Casimir inequalities for a spin-1 Heisenberg strip with four sites, one square and one pendant spin per cell

Each cell n ∈ ℤ has spins aₙ, bₙ, cₙ and dₙ of length 1 (ħ = 1), and

H = Σₙ [aₙ·bₙ + aₙ·cₙ + aₙ·dₙ + cₙ·aₙ₊₁ + dₙ·aₙ₊₁].

Bound the ground-state energy per cell, e, in exact rationals by adding angular momenta.

Bounds and percentage ranges are rounded outwards (lower ends down, upper ends up), but a fraction's decimal after ≈ is rounded to the nearest. The gap and percentages come from the printed bounds.

Averaged over n, let x = ⟨aₙ·bₙ⟩ and y = ⟨aₙ·cₙ + aₙ·dₙ + cₙ·aₙ₊₁ + dₙ·aₙ₊₁⟩/4, so that e = x + 4y. A block here is two groups of spins, with one coupling inside each and one between them. The pairs in a group of total length A add up to [A(A + 1) − Σs(s + 1)]/2, and groups of lengths A ≥ B have a scalar product in [−B(A + 1), AB]. A block's lowest level, averaged over its images under the lattice's symmetries, is a linear inequality on the means, and a linear program combines these.

Single bonds give x ≥ −2 and y ≥ −2, so e ≥ −2 − 8 = −10.

Blocks of three spins:
- a₁·(b₁ + c₁) ≥ −1×(2 + 1), so x + y ≥ −3 (the last optimum had −4).
- a₂·(c₁ + d₁) ≥ −1×(2 + 1), so y ≥ −3/2 (was −2).
Then e = (x + y) + 3y ≥ −3 − 9/2 = −15/2 = −7.5. An optimal point is x = −3/2, y = −3/2.

Blocks of four spins:
- a₁·(b₁ + c₁ + d₁) ≥ −1×(3 + 1), so x + 2y ≥ −4 (was −9/2).
- a₂·(c₁ + d₁ + c₂) ≥ −1×(3 + 1), so y ≥ −4/3 (was −3/2).
Then e = (x + 2y) + 2y ≥ −4 − 8/3 = −20/3 ≈ −6.6667. An optimal point is x = −4/3, y = −4/3.

Blocks of five spins:
- a₂·(c₁ + d₁ + b₂ + c₂) ≥ −1×(4 + 1), so x + 3y ≥ −5 (was −16/3).
- a₂·(c₁ + d₁ + c₂ + d₂) ≥ −1×(4 + 1), so y ≥ −5/4 (was −4/3).
Then e = (x + 3y) + y ≥ −5 − 5/4 = −25/4 = −6.25. An optimal point is x = −5/4, y = −5/4.

Blocks of six spins:
- a₂·(c₁ + d₁ + b₂ + c₂ + d₂) ≥ −1×(5 + 1), so x + 4y ≥ −6 (was −25/4).
Then e = (x + 4y) ≥ −6. An optimal point is x = −2, y = −1.

All two-group blocks of up to six among seven consecutive spins (ordered a₁, b₁, c₁, d₁, a₂, …), with 11 unknowns, stay at −6.

From above, take products of blocks in which two groups at full length are coupled to their least total spin. The projection theorem gives the moments, and a bond between blocks has their product. Periods of 1 and 2 cells were searched.
- Single spins, repeated every cell: point a₁ up and b₁, c₁, d₁ down. Then x = −1 and y = −1, so e ≤ −5.
- Pairs: nothing lower was found.
- Up to five spins, repeated every two cells: couple d₁ + b₂ + c₂ + d₂ (spin 4) with a₂ to total spin 3, pointing down, so that, for example, ⟨d₁·a₂⟩ = −5/4, ⟨dᶻ₁⟩ = −15/16 and ⟨aᶻ₂⟩ = 3/4; point a₁ up and b₁, c₁ down. Then x = (−1 − 5/4)/2 = −9/8 and y = (−3×5/4 − 3×15/16 − 1 − 3/4)/8 = −133/128, so e ≤ −169/32 ≈ −5.2813.

Numerically, locally translation-invariant density matrices on 7 spins certify e ≥ −5.978 (0.3 s for the best cluster tried), and a matrix-product state of bond dimension 32 certifies e ≤ −5.917 (1 s). The gap between the rational bounds −6 and −169/32 is 0.719, about 12% of |e| ≈ 5.917. By the numerical bounds, the rational lower bound's own error is 3 to 12% of that gap.

The matrix-product state has x = −1.228 and y = −1.172 (uncertified).

With coupling J on the y bonds, e = x + 4Jy. The inequalities above give:

J | optimal x, y | e ≥
0 to 1 | −2, −1 | −2 − 4J
1 to 4 | −1, −5/4 | −1 − 5J